Frustrating spins 1/2 and 1 on an 8-site fragment of the face-centred cubic lattice

Sites 1, 2, 3, 5, 6, 7 have spin s = 1/2; sites 4, 8 have spin s = 1. H = Σ J Sᵢ·Sⱼ over 10 bonds:
J = 2 on 3–4
J = 1 on 1–2, 1–5, 2–6, 2–7, 3–6, 3–7, 4–8
J = x on 2–3, 6–7
As x rises from 0, bound the first point x* at which the ground state's total spin changes.

Bounds are rounded outwards (lower ones down, upper ones up), and the intercepts and slopes of the states' lines are rounded up.

Write H = A + xB. For x ≤ 0, Lieb–Mattis applies to the sublattices {1,4,6,7} and {2,3,5,8}, of spins 3×1/2 + 1 = 5/2 and 3×1/2 + 1 = 5/2, so S = 0. Let E be the lowest energy with S = 0, and F that of the other 5 sectors. Certified diagonalization (<0.1 s) gives, at x = 0:
S | multiplets | energy ≥ | slope ⟨B⟩ ≤
0 | 19 | −5.767 | 0.426
1 | 43 | −5.360 | 0.387
2 | 40 | −4.545 | 0.338
3 | 22 | −2.815 | 0.399
The 2 sectors left out have energy ≥ −0.716.

Split B into solvable pieces:
  S₂·S₃ ≥ −(1/2)×(1/2 + 1) = −0.75
  S₆·S₇ ≥ −(1/2)×(1/2 + 1) = −0.75
So B ≥ −0.75 − 0.75 = −1.5. By Weyl, F ≥ −5.36 − 1.5x while E's state at x = 0 gives E ≤ −5.766 + 0.426x, so x* ≥ 0.406/1.926 ≥ 0.210.

E and F are concave, so they lie above their chords and below their states' lines ⟨A⟩ + x⟨B⟩. The spin holds while one of E's lines is under F's chords, and has changed once one of F's lines is under E's chords.
x = 2: E ≥ −6.597 with line −4.108 − 1.243x, and F ≥ −6.102 (S = 1) with line −4.047 − 1.026x.
  −5.766 + 0.426x minus F's chord is −0.406 at 0 and 1.188 at 2, so x* ≥ 2×0.406/1.594 ≥ 0.50.
x = 1: E ≥ −5.422 with line −4.324 − 1.097x, and F ≥ −5.173 (S = 1) with line −4.338 − 0.834x.
  [0, 1] is safe: at worst, where two of E's lines meet at 1.442/1.523, −5.362 < −5.183.
  [1, 2] is safe: at worst, at 1, −5.421 < −5.173.

So S = 0 for every x up to 2, and x* is larger, if it exists. Classical spins start to cant near 1.00. Further diagonalization finds a ground state with S = 0 at x = 3, 5 and 10.